Bound states of a waveguide junction with four leads

· · A B · ·
← C D E · ↑
· F G H I J
← K L M N ·
· · · ↓ · ·

The lettered columns are 3, 2, 1, 3 and 1 wide, and the rows, from the top, 1, 3, 2 and 1 high. Each arrow continues its row or column to infinity. With hard walls, bound the eigenvalues λₙ of −∇² below the continuum.

Bounds are rounded outwards (lower ones down, upper ones up). Gaps and binding energies come from the printed numbers.

The leads are 1 and 3 wide, so the continuum's edge is π²/9 = 1.096623. Hersch's method gives each shared border its own number p, and adds p∫ψ² over that border to the energy on one side and −p∫ψ² on the other, which changes nothing in total. Each piece then separates into intervals with these Robin coefficients at their ends (∞ at walls), and λ₁ is at least the lowest piece's level. The table gives each interval's two coefficients and its ground state, with rounded constants and coordinates measured within the piece, and adds up the exact levels, each rounded down.

piece | x ends: ground state | y ends: ground state | level ≥
A | (∞, 1.2): sin(1.18x) | (−1.29, ∞): sinh(0.960(1−y)) | 1.396 − 0.923 = 0.473
B | (−1.2, ∞): sinh(0.790(1−x)) | (−0.61, ∞): sin(1.04(1−y)) | −0.625 + 1.082 = 0.457
C | (0.8, −0.07): sin(0.324x + 0.39) | (0.13, ∞): sin(0.595(3−y)) | 0.105 + 0.354 = 0.459
D | (0.07, 0.8): cos(0.548x − 0.13) | (−0.04, 1.29): sin(0.391(3−y) + 0.29) | 0.300 + 0.153 = 0.453
E | (−0.8, ∞): sin(0.759(1−x)) | (−0.37, 0.61): sinh(0.345(3−y) + 0.64) | 0.576 − 0.119 = 0.457
F | (∞, 0.01): sin(0.530x) | (0.91, −0.13): sin(0.419y + 0.43) | 0.280 + 0.175 = 0.455
G | (−0.01, 0.44): cos(0.403x + 0.025) | (0.87, 0.04): sin(0.543y + 0.56) | 0.162 + 0.294 = 0.456
H | (−0.44, 0.84): sin(0.164(1−x) + 0.19) | (0.69, 0.37): cos(0.660y − 0.81) | 0.026 + 0.435 = 0.461
I | (−0.84, 1.42): sinh(0.837(3−x) + 0.68) | (0.73, ∞): sin(1.08(2−y)) | −0.701 + 1.171 = 0.470
J | (−1.42, ∞): sinh(1.17(1−x)) | (∞, 3.07): sin(1.36y) | −1.371 + 1.855 = 0.484
K | (3.07, −0.05): sin(0.438x + 0.14) | (∞, −0.91): sin(0.515y) | 0.192 + 0.265 = 0.457
L | (0.05, 0.14): cos(0.300x − 0.16) | (∞, −0.87): sin(0.616y) | 0.090 + 0.380 = 0.470
M | (−0.14, 0.6): cos(0.570x + 0.24) | (3.07, −0.69): sin(0.381y + 0.12) | 0.325 + 0.145 = 0.470
N | (−0.6, ∞): sinh(0.560(3−x)) | (∞, −0.73): sin(0.876y) | −0.314 + 0.767 = 0.453

The leads at J, K and M, with p = −3.07, have π² − 3.07² ≥ 0.444 and the lead at C, with p = −0.8, has π²/9 − 0.8² ≥ 0.456. So λ₁ ≥ 0.444.

Cutting off a lead 1.5 widths down with a Robin wall of coefficient κ leaves a tail that costs at least its threshold minus κ². So λₙ is at least the smaller of that and the cut region's n-th level, which finite elements bound by Lehmann–Goerisch. The same functions, with tails that decay at the rate κ, give upper bounds. Binding is the edge minus the upper bound.

n | widest lead's κ | lower | upper | binding/edge | gap/binding
1 | 0.7843 | 0.481271 | 0.481274 | 56.1% | 0.00049%
2 | 0.2812 | 1.01746 | 1.01749 | 7.22% | 0.038%

Neumann cuts at the arrows' tails (Robin ones in narrower leads) leave level 3 at or above 1.216, so exactly two levels lie below the edge. The maps give the trial probabilities in percent (uncertified), with the sign of ψ, or ± where both signs matter.

n = 1, with 1% in the leads:
 · <1 <1  ·  ·
26 24  2  ·  ·
20 21  3  1 <1
 1  1 <1 <1  ·

n = 2, with 18% in the leads:
  ·  <1  <1   ·   ·
+32  ±3  −1   ·   ·
 ±4 −17 −11  −8  <1
 <1  −2  −2  −2   ·